Moment hierarchy for a compass–Heisenberg-type model on an eight-coordinated hexagonal net, K = (−1, −1), J = 0.1

Spins 1/2 with Pauli matrices σ = (X, Y, Z) sit on an infinite eight-coordinated hexagonal net. Its 3D cell has three sites (A1 to A3), and A2(0,0,1) is A2 shifted by (0,0,1) cells. Each cell's twelve bonds form two symmetry classes:
class 1, K₁ = −1: x-bonds A1–A2(0,0,1), A1–A2(−1,−1,1), A1–A3, A1–A3(−1,0,0), A2–A3(0,0,1), A2–A3(0,1,1) (making separate nets)
class 2, K₂ = −1: y-bonds A1–A2, A1–A3(0,0,1), A2–A3; z-bonds A1–A2(−1,−1,0), A1–A3(−1,0,1), A2–A3(0,1,0) (making a connected net)
H = Σ K σᵞᵢσᵞⱼ + J Σ σᵢ·σⱼ counts each bond once, with J = 0.1. Here γ is the bond's own axis. Bound the ground-state energy per site, e.

Bounds and proved ranges are rounded outwards (lower ends down, upper ends up), and a tiny safety margin can shift even round values. Gaps and percentages come from the printed numbers.

Let k₁, k₂ be the means of ⟨σᵞσᵞ⟩ over each class and c₁, c₂ those of ⟨σ·σ⟩ over each class. Then e = −2k₁ − 2k₂ + 0.2 c₁ + 0.2 c₂. A symmetry that permutes the bonds' axes permutes X, Y and Z with them, by a rotation that includes time reversal if the permutation is odd. One bond is diagonal in Bell states, with levels 0.7, 1.1, −0.9, −0.9. Term by term, e ≥ −4 × 0.9 = −3.6000.

Any state bounds e from above. These repeat a unit along the given cell vectors, perhaps with commuting or disjoint gates on top, so that interval arithmetic can evaluate them on the infinite lattice.
optimized unit | repeated by | e ≤
six unentangled spins | (1,0,0) (0,1,0) (0,0,2) | −2 + 10⁻⁶
six spins with 24 commuting gates exp(−iθSᶻSᶻ), one a bond, in local axes | (1,0,0) (0,1,0) (0,0,2) | −2.0803
one 16-site and one 8-site cluster | (2,0,0) (1,2,0) (0,0,2) | −2.0458
one 15-site and one 9-site cluster joined by six 4-site gates | (1,2,0) (1,0,2) (1,0,−2) | −2.0680

The matrix ⟨P†Q⟩ over any list of operators is positive semidefinite in every state. A ground state averaged over symmetries keeps its energy, so entries can be equated under translations and 12 point operations, and many vanish or coincide by spin symmetries and time reversal. Optimizing over the remaining entries, or moments, is a semidefinite program, whose dual certificate is verified in interval arithmetic. The list is centred on A1, with 1 included, and reach is the sum of an operator's sites' distances from the centre, in bonds. For example, with A1, A3, A2, A2(−1,−1,0) as sites 0 to 3, the matrix's real part includes
P \ Q | X₀ | X₁ | X₂ | iZ₀Y₂ | iZ₀Y₃
X₀ | 1 | k₁ | ⟨X₀X₂⟩ | k₂ | ⟨Y₀Y₃⟩
X₁ | k₁ | 1 | ⟨X₀X₂⟩ | 0 | 0
X₂ | ⟨X₀X₂⟩ | ⟨X₀X₂⟩ | 1 | −⟨Y₀Y₃⟩ | 0
iZ₀Y₂ | k₂ | 0 | −⟨Y₀Y₃⟩ | 1 | ⟨Y₂Y₃⟩
iZ₀Y₃ | ⟨Y₀Y₃⟩ | 0 | 0 | ⟨Y₂Y₃⟩ | 1

rung | operators added (how many) | moments | e ≥ | relative gap to −2.0803 | uncertified k₁, k₂, c₁, c₂ | seconds
1 | X, Y, Z to reach 1 (27); H's own bond strings to reach 1 (24) | 22 | −2.1405 | 2.9% | 0.92, 0.18, 0.91, −0.60 | <0.1
2 | X, Y, Z to reach 4 (735); H's own bond strings to reach 2 (42) | 859 | −2.1402 | 2.9% | 0.92, 0.18, 0.91, −0.59 | 3
3 | other Pauli strings on bonds to reach 2 (84) | 985 | −2.0903 | 0.48% | 0.95, 0.12, 0.96, −0.74 | 4
4 | other Pauli strings on bonds to reach 4 (540) | 3878 | −2.0897 | 0.45% | 0.95, 0.11, 0.96, −0.74 | 28

Starting from rung 3's −2.0903, each group of operators is either dropped or extended by one shell, and the extensions' gains were used to choose rung 4:
operators | e ≥ if dropped | next reach (how many) | moments | e ≥ if extended
X, Y, Z | −2.1402 | not run | – | –
H's own bond strings | −2.0903 | 3 (174) | 2257 | −2.0903
other Pauli strings on bonds | −2.1402 | 3 (348) | 2670 | −2.0898
Of the extensions that were run, that of other Pauli strings on bonds gains most, 0.0005 or 5.0% of that rung's gap.

Rung 4 raises the −3.6000 found by hand to −2.0897, with a separate certificate that isn't printed. So −2.0897 ≤ e ≤ −2.0803, which is 0.0803 to 0.0897 below the unentangled state's −2. Minimizing and maximizing a mean under rung 3 and e ≤ −2.0803 bounds it too.
symmetry-averaged mean | rung 4, uncertified | best trial state | proved range
k₁ | 0.952 | 0.960 | 0.914 to 0.979
k₂ | 0.115 | 0.100 | 0.076 to 0.156
c₁ | 0.961 | 0.969 | not run
c₂ | −0.740 | −0.772 | −0.834 to −0.632

At other values of J, rung 3 and a state with commuting gates, its repeating unit and angles chosen afresh for each row, give these bounds, beside the rung's uncertified means:
J | e ≥ | e ≤ | relative gap | k₁ | k₂ | c₁ | c₂
−0.5 | −4.0851 | −4.0723 | 0.31% | 0.97 | 0.09 | 0.98 | 0.98
−0.3 | −3.3003 | −3.2869 | 0.41% | 0.96 | 0.10 | 0.98 | 0.98
−0.1 | −2.5234 | −2.5088 | 0.58% | 0.94 | 0.13 | 0.96 | 0.96
0.3 | −2.0235 | −2.0203 | 0.16% | 0.99 | 0.06 | 0.99 | −0.87
0.5 | −2.0001 | −1.9999 | 0.010% | 1.00 | 0.00 | 1.00 | −1.00
0.9 | −2.2724 | −2.0800 | 9.3% | 0.07 | −0.13 | −0.73 | −0.60